Ising model on the quartz net, with J₁, J₃, J₄ and J₄′

The infinite quartz net has sites (1,0,0), (0,1,1), (1,1,2), repeated with periods (2,0,0), (0,2,0) and (0,0,3), with metric R² = 2x² + 2xy + 2y² + z². Each site has a spin σ = ±1, and H = Σ J σᵢσⱼ, counting each pair once, with couplings labelled by symmetry class.

class | R² | example | pairs per site
1 | 3 | (1,0,0) to (0,1,1) | 2
3 | 7 | (−1,0,0) to (0,1,1) | 2
4 | 8 | (1,0,0) to (1,2,0), ends share 1 class-1 neighbour | 2
4′ | 8 | (−1,0,0) to (1,0,0), ends share no class-1 neighbours | 1

Bound the ground-state energy per site, E₀, for (J₁, J₃, J₄, J₄′) = (−6, 1, 3, 5), (4, −1, 1, 1), (10, 2, 8, 5) and (5, −1, 3, −2).

With spatial averages C = ⟨σᵢσⱼ⟩, the energy per site is E = 2J₁C₁ + 2J₃C₃ + 2J₄C₄ + J₄′C₄′. An inequality that holds in every state of a small cluster can be averaged over all the cluster's symmetry images. That makes it a linear constraint on these moments in any configuration, periodic or not. Below, a, b, c, … are the values on a cluster's sites, in order, and brackets give the classes of their pairs. Each step adds a constraint that the last optimum violates, and minimizes E again. The steps were picked from a wider search, with the final certificate known.

For (−6, 1, 3, 5), E = −12C₁ + 2C₃ + 6C₄ + 5C₄′. Term by term, E ≥ −25 at the moments (C₁, C₃, C₄, C₄′) = (1, −1, −1, −1).
On the triangle a (1,0,0), b (−1,2,0), c (0,1,1) [ac, bc in class 1; ab in 4], ⟨(a+b−c)²⟩ = 3 − 4C₁ + 2C₄ ≥ 1, as the sum is odd, so L₁ = 1 − 2C₁ + C₄ ≥ 0. It was −2 at the last optimum; now linear programming gives E ≥ −13 at (1, −1, 1, −1).
On the triangle a (1,0,0), b (1,2,0), c (0,1,1) [ac in 1; bc in 3; ab in 4], (b+c−a)² ≥ 1 gives L₂ = 1 − C₁ + C₃ − C₄ ≥ 0. It was −2, but (1/3, −1, −1/3, −1) still reaches −13.
On (1,0,0), (3,0,0), (1,2,0) [ac, bc in 4; ab in 4′], (a+b+c)² ≥ 1 gives L₃ = 1 + 2C₄ + C₄′ ≥ 0. It was −2/3; now E ≥ −12 at (1/2, −1/2, 0, −1).
The certificate is E + 12 = 5L₁ + 2L₂ + (3/2)L₃ + (7/2)(1 + C₄′), in which no term is negative. From above, a search of periodic cells suggests σ = −1 only at (1,1,−1), (3,1,−1), (1,0,0), (3,2,0), (0,1,1), (2,3,1), (1,1,2), (1,3,2), (1,0,3), (1,2,3), (0,1,4), (2,1,4), with periods (4,0,0), (0,4,0), (0,0,6) (24-site cell). Per cell 12 of 48, 36 of 48, 24 of 48 and 24 of 24 pairs are antiparallel, which matches the optimum, so E₀ = −12.
Relative to the ordering energy (a uniformly random configuration’s energy minus this one’s), 12, the gap went 108%, 8.3%, 8.3%, 0, and dropping one constraint reopens it to 42% (L₁), 8.3% (L₂) or 8.3% (L₃). For general couplings the multipliers are −J₁ − J₃ on L₁, 2J₃ on L₂, (J₁ + 3J₃ + 2J₄)/2 on L₃ and (2J₄′ − J₁ − 3J₃ − 2J₄)/2 on (1 + C₄′). Varying J₄′ alone, the proof holds for J₄′ ≥ 3/2. Below 3/2 the structure is beaten by σ = −1 only where 2x − 2y + 3z ≡ 0, 1, 2 mod 6 (18-site cell), with moments (1/3, −1, −1/3, −1/3).

For (4, −1, 1, 1), E = 8C₁ − 2C₃ + 2C₄ + C₄′. With L₁ to L₃, E ≥ −11 at (−1, 1, −1, 1).
On the sites of L₁, (a+b+c)² ≥ 1 gives L₄ = 1 + 2C₁ + C₄ ≥ 0. It was −2; now E ≥ −9 at (−1, 1, 1, −1).
On the sites of L₂, (a−b+c)² ≥ 1 gives L₅ = 1 + C₁ − C₃ − C₄ ≥ 0. It was −2; now E ≥ −6 at (−1/2, 1/2, 0, −1).
The certificate is E + 6 = (1/2)L₃ + 3L₄ + 2L₅ + (1/2)(1 + C₄′). Take σ = −1 only at (3,1,−1), (3,3,−1), (1,0,0), (1,2,0), (0,1,1), (2,1,1), (1,3,2), (3,3,2), (3,0,3), (1,2,3), (0,1,4), (2,3,4), with periods (4,0,0), (0,4,0), (0,0,6) (24-site cell). Per cell 36 of 48, 12 of 48, 24 of 48 and 24 of 24 pairs are antiparallel, which matches the optimum, so E₀ = −6.
Relative to the ordering energy, 6, the gap went 83%, 50%, 0, and dropping one constraint reopens it to 5.6% (L₃), 83% (L₄) or 50% (L₅). As C₄ = (1/2)L₃ − (1/2)(1 + C₄′), any configuration within ε of E₀ has −ε ≤ C₄ ≤ ε.

For (10, 2, 8, 5), E = 20C₁ + 4C₃ + 16C₄ + 5C₄′. With L₁ to L₅, E ≥ −19 at (−1/2, −1, 0, −1).
On (−1,0,0), (1,0,0), (0,1,1) [bc in 1; ac in 3; ab in 4′], (a+b+c)² ≥ 1 gives L₆ = 1 + C₁ + C₃ + C₄′ ≥ 0. It was −3/2; now E ≥ −83/5 at (−1/5, −1, −3/5, 1/5).
On the sites of L₂, (a+b+c)² ≥ 1 gives L₇ = 1 + C₁ + C₃ + C₄ ≥ 0. It was −4/5; now E ≥ −15 at (−1/3, −1/3, −1/3, −1/3).
On a (1,1,−1), b (1,0,0), c (3,0,0), d (1,2,0), e (0,1,1), f (2,1,1), add these lines, whose means follow the arrows:
  2(ab + ad + cf + df) → 8C₁
  2(ac + bf) → 4C₃
  2(bd + cd) + ef → 5C₄
  2bc → 2C₄′
  af − ae → 0, in a further class 2, with R² = 6
Over 2⁶ states the least sum is −5, so L₈ = 5 + 8C₁ + 4C₃ + 5C₄ + 2C₄′ ≥ 0. It was −4/3; now E ≥ −97/7 at (−3/7, 1/7, −1/7, −5/7).
On a (1,0,0), b (3,0,0), c (1,2,0), d (2,−1,1), e (0,1,1), f (2,1,1), g (1,1,2), add:
  2(ad + eg + fg) + ae + bf → 8C₁
  2(af + dg) + bd − ce → 4C₃
  2(de + ef) + ac + bc → 6C₄
  3df + ab → 4C₄′
  ag − cg → 0, in class 2
Over 2⁷ states the least sum is −6, so L₉ = 3 + 4C₁ + 2C₃ + 3C₄ + 2C₄′ ≥ 0. It was −2/7; now E ≥ −41/3 at (−1/3, 0, −1/3, −1/3).
The certificate is E + 41/3 = (7/3)L₃ + 6L₄ + (2/3)L₈ + (2/3)L₉. Take σ = −1 only where 2x + y + 4z ≡ 0, 1, 2, 3 mod 8 (12-site cell). Per cell 16 of 24, 12 of 24, 16 of 24 and 8 of 12 pairs are antiparallel, which matches the optimum, so E₀ = −41/3.
Relative to the ordering energy, 41/3, the gap went 39%, 21%, 9.8%, 1.4%, 0, and dropping one constraint reopens it to 24% (L₃), 61% (L₄), 2.4% (L₈) or 1.4% (L₉). For general couplings the multipliers are (4J₄ − 2J₁ − J₄′)/3 on L₃, J₁ − 2J₃ on L₄, (3J₃ + 2J₄ − J₁ − 2J₄′)/3 on L₈ and (2J₁ − 3J₃ − 4J₄ + 4J₄′)/3 on L₉. Varying J₄′ alone, the proof holds for 9/2 ≤ J₄′ ≤ 6. Above 6 the structure is beaten by σ = −1 only at (3,1,−1), (3,3,−1), (1,0,0), (1,2,0), (0,1,1), (2,1,1), (1,3,2), (3,3,2), (3,0,3), (1,2,3), (0,1,4), (2,3,4), with periods (4,0,0), (0,4,0), (0,0,6) (24-site cell), with moments (−1/2, 1/2, 0, −1).

For (5, −1, 3, −2), E = 10C₁ − 2C₃ + 6C₄ − 2C₄′. With L₁ to L₉, E ≥ −10 at (0, 1, −1, 1).
On the sites of L₆, (b+c−a)² ≥ 1 gives L₁₀ = 1 + C₁ − C₃ − C₄′ ≥ 0. It was −1; now E ≥ −8 at (0, 0, −1, 1).
The certificate is E + 8 = 4L₄ + 2L₁₀ + 2(1 + C₄). Take σ = −1 only at (1,0,0), (3,0,0), (0,1,1), (0,3,1), (3,1,2), (1,3,2), with periods (0,0,3), (4,0,0), (0,4,0) (12-site cell). Per cell 12 of 24, 12 of 24, 24 of 24 and 0 of 12 pairs are antiparallel, which matches the optimum, so E₀ = −8.
Relative to the ordering energy, 8, the gap went 25%, 0, and dropping one constraint reopens it to 17% (L₄) or 25% (L₁₀). The simpler choice of σ = +1 only where x − y ≡ 0 mod 3 (9-site cell) has moments (−1/3, 1, −1/3, −1/3), so the certificate's nonzero term is 1 + C₄ = 2/3, and it lies 2·(2/3) = 4/3 above the lower bound.

The searches whose results were kept took 1 s.